⁹³Zr in the d5/2–s1/2–d3/2–g7/2 shell model with a quadrupole force, spin 1/2

⁹³Zr is modelled as three neutrons outside an inert ⁹⁰Zr core, in the finite basis of the orbits 1d5/2, 2s1/2, 1d3/2 and 0g7/2 at ε = 0, 1.2, 2 and 2.2 MeV. They interact only through the force −0.02 MeV·(r₁r₂/b²)² P₂(cos θ₁₂) between distinct nucleons, for oscillator orbitals of length b. Bound E, the lowest of the 12 levels with spin I = 1/2.

Bounds are rounded outwards (lower ones down, upper ones up). Gaps come from the printed numbers.

Some diagonal elements of the interaction V, in MeV:
d5/2–d5/2, J = 0, 2, 4: −0.138, −0.014, 0.069
d5/2–s1/2, J = 2, 3: −0.022, 0.112
d5/2–d3/2, J = 1…4: −0.086, −0.009, 0.099, −0.020
s1/2–s1/2, J = 0: 0
s1/2–d3/2, J = 1, 2: 0.112, 0.022
d3/2–d3/2, J = 0, 2: −0.121, 0.073
Between J = 0 pairs in d5/2, s1/2, d3/2, g7/2, V ≈ [−0.138, −0.194, −0.042, −0.012; −0.194, 0, −0.158, 0; −0.042, −0.158, −0.121, −0.131; −0.012, 0, −0.131, −0.144].

Average over all determinants of (d5/2)³. Pair counts times means of the unrounded V are 3·0.028 for d5/2–d5/2. With Σε = 0, this centroid, taken without regard to spin, is 0.08.

H is the sum over 3 pairs of V + (ε₁ + ε₂)/2, whose lowest eigenvalues are at least −0.168 (J = 0), −0.043 (J = 2), 0.063 (J = 4) and 0.560 (J = 2). So E ≥ 3·(−0.168) ≥ −0.51. By Sasaki's bound one pair state holds at most (3 − 1)/2 = one pair, so filling the multiplets gives E ≥ 1·(−0.168) + 2·(−0.043) ≥ −0.26.

Minimizing ⟨H⟩ over two-body density matrices that obey necessary conditions gives a lower bound. Coupled to good angular momentum, the matrix has 94 entries, with ⟨I²⟩ = 3/4. D, Q and G require ⟨O†O⟩ ≥ 0 for O = aa, a†a† and a†a, and T1 and T2 require ⟨O†O + OO†⟩ ≥ 0 for a†a†a† and a†a†a, in blocks labelled by the rank of O. Where a row's optimum clearly violates a block not yet imposed, one is named.
conditions | blocks, largest size | E ≥ | gap | violated eigenvalue | time
D | 7, 8 | −0.20 | 359% | G(3): −0.25 | 30 ms
DQ | 14, 8 | −0.20 | 359% | G(3): −0.25 | 50 ms
DG | 15, 13 | −0.13 | 340% | T1(3/2): −0.12 | 80 ms
DQG | 22, 13 | −0.13 | 340% | T1(3/2): −0.12 | 0.1 s
+T1 | 31, 28 | 0.04 | 296% | T2(13/2): −0.057 | 0.2 s
+T2 | 41, 89 | 0.15 | 266% | – | 2 s
From above, diagonalization (145 states, 40 ms) gives 1.16. So 0.15 ≤ E ≤ 1.16 MeV, with the lower bound from the +T2 row, whose own certificate isn't printed. Gaps to that upper bound are shares of 0.379 MeV, the depth of V's lowest eigenvalue.

In the trial state, the DQG certificate's squares make up its gap of 1.29 MeV (G 88%, D 12%). Of its 8 G blocks, this matters most. Listed, from unrounded values, are the lowest eigenvalue at the DQ optimum, the MeV lost if the block is dropped, and its squares' value in the trial state.
block | eigenvalue | loss | value
(3) | −0.25 | 0.023 | 0.65

The orbits' occupations (uncertified), and the number of pairs in the fullest J = 0 state:
optimum | d5/2 | s1/2 | d3/2 | g7/2 | pairs
DQ | 2.95 | 0.04 | 0.01 | <0.001 | 1.67
DQG | 2.98 | 0.02 | 0.01 | <0.001 | 1.21
+T1 | 2.86 | 0.08 | 0.05 | 0.01 | 0.08
+T2 | 2.74 | 0.14 | 0.07 | 0.05 | 0.59
diagonalization | 2.00 | 0.99 | 0.01 | 0.002 | 0.99

The lowest level of each of these spins, with the same H, has these two lower bounds and upper bound:
I | DQG | +T2 | E ≤
1/2 | −0.13 | 0.15 | 1.16
3/2 | −0.10 | −0.03 | −0.01
5/2 | −0.06 | −0.04 | −0.02
7/2 | 0.01 | 0.03 | 1.25
9/2 | 0.10 | 0.14 | 0.15
11/2 | 0.33 | 0.70 | 2.00
13/2 | 1.21 | 1.41 | 2.29
These figures can't order I = 3/2 against I = 5/2. Above the I = 5/2 level, I = 9/2 lies at 0.16 to 0.19, I = 1/2 lies at 0.17 to 1.20 and I = 7/2 lies at 0.05 to 1.29 MeV, and I = 11/2 and 13/2 lie above it too.